Sturmian bounds for LiHe₃H₃¹¹⁺ as a piece of the body-centred cubic lattice

Nuclei 1–7, of charges 1, 1, 2, 2, 1, 3, 2, are fixed at (0,2,1), (1,1,0), (1,1,2), (1,3,0), (2,0,1), (2,2,3) and (3,1,0), in units of 0.8/√3. An electron in ℝ³, at distances r₁, …, r₇ from them, has H = −½Δ − 1/r₁ − 1/r₂ − 2/r₃ − 2/r₄ − 1/r₅ − 3/r₆ − 2/r₇ in atomic units. We enclose its ground energy E.

Bounds are rounded outwards (lower ones down, upper ones up), and the ratios Mv/v up for E's lower bound and down for its upper one. Gaps and percentages of −E come from the printed bounds.

The point group Cs makes the sites within {1,5} and {4,7} equivalent. The table gives the distances Rᵢⱼ, the potential of the other charges Zⱼ, and ⟨H⟩ (rounded up) in each nucleus's own 1s orbital. Distances, overlaps and matrices are shown rounded, but used unrounded.
site | to 1 | to 2 | to 3 | to 4 | to 5 | to 6 | to 7 | Σ Zⱼ/Rᵢⱼ | 1s energy
1 | 0 | 0.8 | 0.8 | 0.8 | 1.31 | 1.31 | 1.53 | 10.6 | −8.17
2 | 0.8 | 0 | 0.924 | 0.924 | 0.8 | 1.53 | 0.924 | 11.0 | −8.34
3 | 0.8 | 0.924 | 0 | 1.31 | 0.8 | 0.8 | 1.31 | 10.4 | −11.5
4 | 0.8 | 0.924 | 1.31 | 0 | 1.53 | 1.53 | 1.31 | 8.01 | −9.71
6 | 1.31 | 1.53 | 0.8 | 1.53 | 1.31 | 0 | 1.53 | 7.29 | −11.7
Site 6 gives E ≤ −11.7, and merging all 12 units of charge gives E ≥ −72.

In the inner product of −½Δ + k²/2, k/rᵢ = Σₙ Pᵢₙ/n, where Pᵢₙ projects on the n² Sturmians of shell n about site i (hydrogen orbitals, all with exponent k). So H ≥ −k²/2 exactly when K = Σ ZᵢPᵢₙ/n is at most k (Birman–Schwinger). Past shell N, replacing 1/n by 1/(N+1) raises K and gives a lower bound on E, while replacing it by 0 gives an upper bound. As Σₙ Pᵢₙ = 1, either leaves a finite matrix.

For N = 1, K ≤ 6 + ½Σ ZᵢPᵢ₁, and that sum's nonzero eigenvalues are those of Mᵢⱼ = S(Rᵢⱼ)Zⱼ, with the overlap S(R) = (1+kR)e^(−kR). For a positive v, the top one lies between the least and greatest (Mv)ᵢ/vᵢ (Collatz–Wielandt). At k = 7.6, S(0.8) = 0.016, S(0.924) = 0.0072, S(1.31) = 0.00053 and the rest are under 0.0005. Here are M, with its columns summed over equivalent sites, and a v:
M | 1,5 | 2 | 3 | 4,7 | 6 | v | Mv/v
1 | 1.001 | 0.016 | 0.032 | 0.033 | 0.002 | 1 | 1.084
2 | 0.032 | 1 | 0.014 | 0.029 | <0.001 | 1 | 1.076
3 | 0.032 | 0.007 | 2 | 0.002 | 0.049 | 1 | 2.091
4 | 0.016 | 0.007 | 0.001 | 2.001 | <0.001 | 1 | 2.026
6 | 0.001 | <0.001 | 0.032 | <0.001 | 3 | 1 | 3.035
So K ≤ 6 + 3.035/2 ≤ 7.6, and E ≥ −28.88.
For the upper bound, K ≥ Σ ZᵢPᵢ₁. At k = 3.4, S(0.8) = 0.245, S(0.924) = 0.179, S(1.31) = 0.064 and S(1.53) = 0.034. Here are M, with its columns summed over equivalent sites, and a v:
M | 1,5 | 2 | 3 | 4,7 | 6 | v | Mv/v
1 | 1.064 | 0.245 | 0.490 | 0.558 | 0.192 | 6 | 3.517
2 | 0.490 | 1 | 0.358 | 0.716 | 0.102 | 5 | 3.714
3 | 0.490 | 0.179 | 2 | 0.256 | 0.735 | 14 | 3.415
4 | 0.279 | 0.179 | 0.128 | 2.128 | 0.102 | 5 | 3.408
6 | 0.128 | 0.034 | 0.490 | 0.136 | 3 | 20 | 3.423
So K reaches 3.408 ≥ 3.4, and E ≤ −5.78.

More shells, with k tuned, give these bounds in interval arithmetic. Only functions invariant under Cs are needed, as the ground state is positive.
N | functions | tail 12/(N+1) | lower | upper | gap/(−E) | time
1 | 5 | 6 | −28.2 | −5.8 | 172% | 40 ms
2 | 22 | 4 | −18.2 | −8.3 | 76% | 20 ms
3 | 58 | 3 | −14.6 | −10.8 | 29% | 30 ms
4 | 120 | 12/5 | −13.5 | −12.2 | 10% | 50 ms
6 | 350 | 12/7 | −13.14 | −12.86 | 2.2% | 0.1 s
8 | 768 | 4/3 | −13.08 | −12.95 | 1.0% | 0.8 s
11 | 1870 | 1 | −13.043 | −12.992 | 0.39% | 6.1 s
From N = 6 to 11 the gap falls like N^−2.8. The upper bound passes site 6's −11.7 by N = 4. An uncertified Ritz calculation in 373 Gaussians gives −13.023.

A cut only misprices the weight beyond it. Here, uncertified, are the N = 11 trial state's weights ⟨Pᵢₙ⟩ in percent, the Gaussians' ⟨1/rᵢ⟩ = −∂E/∂Zᵢ, and the same derivative of the N = 2 lower bound.
site | n=1 | 2 | 3 | 4 | 5 | 6 | n>6 | ⟨1/rᵢ⟩ | at N=2
1 | 5.7 | 21.0 | 34.3 | 24.4 | 7.3 | 2.3 | 5.0 | 1.14 | 1.95
2 | 5.6 | 19.1 | 29.7 | 23.0 | 11.0 | 4.7 | 6.9 | 1.09 | 1.95
3 | 34.5 | 36.9 | 19.4 | 5.3 | 1.7 | 0.6 | 1.6 | 1.95 | 2.09
4 | 2.4 | 8.4 | 21.4 | 30.9 | 21.7 | 6.7 | 8.5 | 0.880 | 1.95
6 | 31.3 | 26.0 | 24.2 | 13.7 | 3.2 | 0.6 | 1.0 | 1.86 | 5.80
So ⟨−½Δ⟩ ≈ −13.02 + 2×1.14 + 1.09 + 2×1.95 + 4×0.880 + 3×1.86 ≈ 3.4. Cutting only some sites from 8 shells to 2 drops the lower bound from −13.08 to −14.87 for {4,7} (14% of −E), −13.52 for {1,5} (3.4%), −13.32 for {2} (1.8%), −13.32 for {6} (1.8%) and −13.20 for {3} (0.92%).

Changing the charge of {6}, at N = 8:
charge | E
0.75 | [−10.339, −10.305]
1.5 | [−11.072, −11.035]
2.25 | [−11.918, −11.870]
3 | [−13.08, −12.95]
3.75 | [−15.06, −14.61]
4.5 | [−18.1, −17.0]
E is concave in it, with slope −⟨1/r₆⟩. So the chords from 3 to 2.25 and 3.75 prove 1.3 ≤ ⟨1/r₆⟩ ≤ 2.82.